Lowest level of a decomino with attractive, free and hard walls

A B · ·
C D E F
G H I J

In the union of these 10 unit squares, a particle has the energy ∫|∇ψ|² + ∮αψ², so that ∂ψ/∂n + αψ = 0 on the boundary. Here α = ∞ (hard, ψ = 0) along the left of ACG and the top of EF; α = 0 (free, or Neumann) along the bottom of GHIJ and the right of FJ; and α = −1 on every other wall. Bound the lowest eigenvalue λ, in the continuum, and decide its sign. Then bound the probabilities of some well-occupied squares.

Bounds, including those on probabilities, are rounded outwards (lower ones down, upper ones up). Gaps and the probabilities' ranges come from the printed numbers.

Along a straight run of squares, the energy per unit probability is at least the lowest level of an interval with the same length and end coefficients.

direction | runs | length | α at the ends | level ≥
along x | AB | 2 | −1, ∞ | −0.917
along x | CDEF, GHIJ | 4 | 0, ∞ | 0.154
along y | ACG, BDH | 3 | −1, 0 | −1.010
along y | EI, FJ | 2 | 0, ∞ | 0.616

No square's two runs are cheaper than A's, so slicing gives λ ≥ −1.927.

From above, try a piecewise bilinear ψ with these corner values:

0 3 9 · ·
0 1 0 0 0
0 0 0 0 0
0 0 0 0 0

Summed over A to J, ∫|∇ψ|² = (34 + 268 + 4 + 4 + 0 + 0 + 0 + 0 + 0 + 0)/6 = 155/3 and ∫ψ² = (52 + 502 + 4 + 4 + 0 + 0 + 0 + 0 + 0 + 0)/36 = 281/18. The integral of ψ² is 69 where α = −1. So λ ≤ −312/281 ≤ −1.110.

Hersch's method gives each shared edge its own number p, and adds p∫ψ² over that edge to the energy on one side and −p∫ψ² on the other, which changes nothing in total. Each square then separates into intervals with these Robin coefficients at their ends (α at walls), and λ is at least the lowest square's level. The table gives each interval's two coefficients and its ground state, with rounded constants and coordinates measured within the square, and adds up the exact levels, each rounded down.

square | x ends: ground state | y ends: ground state | level ≥
A | (∞, −1.2): sinh(0.790x) | (1, −1): exp(y) | −0.625 − 1.000 = −1.625
B | (1.2, −1): sinh(0.970x + 1.1) | (2, −1): sinh(0.871y + 0.47) | −0.941 − 0.759 = −1.700
C | (∞, −1.2): sinh(0.790x) | (1.7, −1): sinh(0.905y + 0.59) | −0.625 − 0.819 = −1.444
D | (1.2, 2.5): sin(1.63(1−x) + 0.58) | (1.2, −2): cosh(2.02y + 0.68) | 2.651 − 4.073 = −1.422
E | (−2.5, 1.5): cosh(2.51(1−x) + 0.69) | (1.4, ∞): sin(2.15(1−y)) | −6.292 + 4.615 = −1.677
F | (−1.5, 0): cosh(1.62(1−x)) | (−0.6, ∞): sin(1.05(1−y)) | −2.631 + 1.108 = −1.523
G | (∞, −0.3): sin(1.35x) | (0, −1.7): cosh(1.80y) | 1.829 − 3.227 = −1.398
H | (0.3, 0): cos(0.522(1−x)) | (0, −1.2): cosh(1.37y) | 0.272 − 1.869 = −1.597
I | (0, 1.3): cos(0.943x) | (0, −1.4): cosh(1.54y) | 0.889 − 2.360 = −1.471
J | (−1.3, 0): cosh(1.45(1−x)) | (0, 0.6): cos(0.705y) | −2.106 + 0.497 = −1.609

Hence λ ≥ −1.700, set by B. Subdividing tightens this. Each row below uses the optimal p on its grid for the lower bound, and Rayleigh–Ritz with piecewise biquadratic functions for the upper one. The best trial state's kinetic energy is 3.02. Graded parts grow as 1:3:5:… from both ends.

parts per side | numbers p | functions | lower | upper | gap/kinetic energy | time
1 | 13 | 43 | −1.681 | −1.361 | 11% | 7 ms
2 equal | 66 | 167 | −1.635 | −1.421 | 7.1% | 20 ms
4 graded | 292 | 655 | −1.572 | −1.472 | 3.3% | 40 ms
8 graded | 1224 | 2591 | −1.536 | −1.492 | 1.5% | 0.1 s
16 graded | 5008 | 10303 | −1.519 | −1.499 | 0.66% | 0.5 s

The attraction pulls λ below zero, which the bilinear trial state is the first to prove.

Add a potential ±v where the ground state has probability P. As a trial state it gives λ(±v) ≤ λ ± vP, so with λ ≤ −1.499, Hersch's lower bounds on λ(+v) and λ(−v) confine P.

place | v | λ(+v) ≥ | λ(−v) ≥ | proved range of P | best trial state
B | 1 | −0.660 | −2.422 | 83.9% to 92.3% | 88.4%
A | 2 | −1.393 | −1.736 | 5.3% to 11.9% | 8.2%